Ground-state bootstrap of coupled anharmonic modes

On the whole of ℝ², with ħ = 1, H = ½(p_x² + p_y²) + V and
  V = 0.5x⁴ + 0.5y² + 0.25y⁴ + 0.5x²y² + 0.5xy³.
Bound the ground energy E₀ on both sides.

Bounds, including derived ones, are rounded outwards (lower ones down, upper ones up). Widths, growth factors and percentages come from the printed numbers, and keep two significant digits.

The ground state is invariant under (x, y) → (−x, −y). The partial derivatives of V are
  V_x = 2x³ + xy² + 0.5y³
  V_y = x²y + 1.5xy² + y³ + y
Stationarity, ⟨[H, O]⟩ = 0, gives
  O = xp_x: ⟨p_x²⟩ = 2⟨x⁴⟩ + ⟨x²y²⟩ + 0.5⟨xy³⟩
  O = yp_y: ⟨p_y²⟩ = ⟨x²y²⟩ + 1.5⟨xy³⟩ + ⟨y⁴⟩ + ⟨y²⟩
  O = xp_y − yp_x: −⟨x³y⟩ + 1.5⟨x²y²⟩ − 0.5⟨y⁴⟩ + ⟨xy⟩ = 0
So E₀ = ⟨ε⟩, with ε = 1.5x⁴ + 1.5x²y² + 1.5xy³ + 0.75y⁴ + y².

Every state has ⟨O†O⟩ ≥ 0, and the ground state also has ⟨O†[H, O]⟩ ≥ 0, as O cannot lower its energy. For O = ∂_x + W, with a polynomial W, these are ⟨P⟩ ≥ 0 and ⟨N⟩ ≥ 0, where
  P = xV_x + W² − W_x, N = ½V_xx − 2WV_x + 0.5|∇W|², and likewise in the other variables.

From below:
  O = ∂_x + 1.1x + 0.1y: P₁ = 2x⁴ + x²y² + 0.5xy³ + 1.21x² + 0.22xy + 0.01y² − 1.1
  O = ∂_y + 0.1x + 1.3y: P₂ = x²y² + 1.5xy³ + y⁴ + 0.01x² + 0.26xy + 2.69y² − 1.3
  ε − 0.5P₁ − 0.5P₂ = 0.5x⁴ + 0.5x²y² + 0.5xy³ + 0.25y⁴ − 0.61x² − 0.24xy − 0.35y² + 1.2
This equals 0.95 + vᵀGv, where the positive pivots of G's Gaussian elimination show that it is a sum of squares:
  v = (y², xy, x², 1), G = [0.25, 0.25, 0.1, −0.175; 0.25, 0.3, 0, −0.12; 0.1, 0, 0.5, −0.305; −0.175, −0.12, −0.305, 0.25], pivots ≈ 0.25, 0.050, 0.26, 0.0069
Hence E₀ ≥ 0.95.

From above:
  O = ∂_x + 2.1x + 0.1y: N₃ = −8.4x⁴ − 0.4x³y − 4.2x²y² − 2.3xy³ − 0.1y⁴ + 3x² + 0.5y² + 2.21
  O = ∂_y + 0.1x + 1.7y: N₄ = −0.2x³y − 3.7x²y² − 5.3xy³ − 3.4y⁴ + 0.5x² + 1.3xy − 1.9y² + 1.95
  −ε − 0.24N₃ − 0.32N₄ = 0.516x⁴ + 0.16x³y + 0.692x²y² + 0.748xy³ + 0.362y⁴ − 0.88x² − 0.416xy − 0.512y² − 1.1544
This equals −1.6 + vᵀGv:
  v = (y², xy, x², 1), G = [0.362, 0.374, 0.14, −0.256; 0.374, 0.412, 0.08, −0.208; 0.14, 0.08, 0.516, −0.44; −0.256, −0.208, −0.44, 0.4456], pivots ≈ 0.36, 0.026, 0.30, 0.0082
Hence E₀ ≤ 1.6.

Give weight 1 to x and y and weight 2 to each momentum. Both conditions, for all O up to a total weight, and stationarity, for products of two such O, form a semidefinite program in the moments. Its least and greatest ⟨H⟩ bound E₀, and its duals are checked exactly. The width between the bounds is relative to the zero-point energy, E₀ − min V ≈ 1.20.

constraints | free moments | lower | upper | width | seconds
⟨V⟩ with position moments only | 8 | −0.0001 | none | — | 0.02
weight 2, without ⟨O†[H, O]⟩ ≥ 0 | 7 | 0.96 | none | — | 0.02
weight 2 (8 operators) | 7 | 0.96 | 1.58 | 0.52 | 0.04
weight 3 (16 operators) | 15 | 1.1986 | 1.223 | 0.020 | 0.07
weight 4 (30 operators) | 24 | 1.2004757 | 1.20080 | 2.7×10⁻⁴ | 0.2
weight 5 (50 operators) | 39 | 1.20048350 | 1.20048389 | 3.3×10⁻⁷ | 0.5
weight 6 (80 operators) | 55 | 1.20048351 | 1.20048353 | 1.7×10⁻⁸ | 2

Trial states give E₀ ≤ 1.212 (Hartree product) and E₀ ≤ 1.20048352 (44 oscillator states a variable). The bootstrap's upper bound passes the first at weight 4.

With constraints left out at weight 4, each bound's distance from the opposite end of the best interval, [1.20048351, 1.20048352], grows by the factor in brackets:

restriction | lower | upper
momenta appear in no product | 1.1955 (×640) | 1.56 (×1100)
no product of two momenta | 1.200414 (×8.9) | 1.20082 (×1.1)
no O above weight 2 mixes variables | 1.1967 (×480) | 1.212 (×36)
⟨O†O⟩ only without momenta | 1.04 (×21000) | 1.253 (×170)
no O of weight 4 acts on x | 1.1990 (×190) | 1.218 (×55)

The same constraints bound other means. The further columns are uncertified.

mean of | certified at weight 4 | a loose optimum at weight 2, without ⟨O†[H, O]⟩ ≥ 0 | Hartree product state
x² | [0.34473, 0.34554] | 0.4745 | 0.34
y² | [0.34355, 0.34377] | 0.40 | 0.33
xy | [−0.03347, −0.03315] | −0.030 | 0 within 10⁻⁴
x⁴ | [0.32483, 0.32511] | 0.2342 | 0.32
p_x² | [0.74606, 0.74646] | 0.53 | 0.75

The loose optimum has ⟨x⁴⟩/⟨x²⟩² = 1.04, while the true ratio is in [2.720, 2.736]. The covariance of x and y is in [−0.03347, −0.03315], so they are anticorrelated. A Gaussian with variances 0.33 and 0.33 gives E₀ ≤ 1.2221, above the best upper bound by 1.8% of the zero-point energy.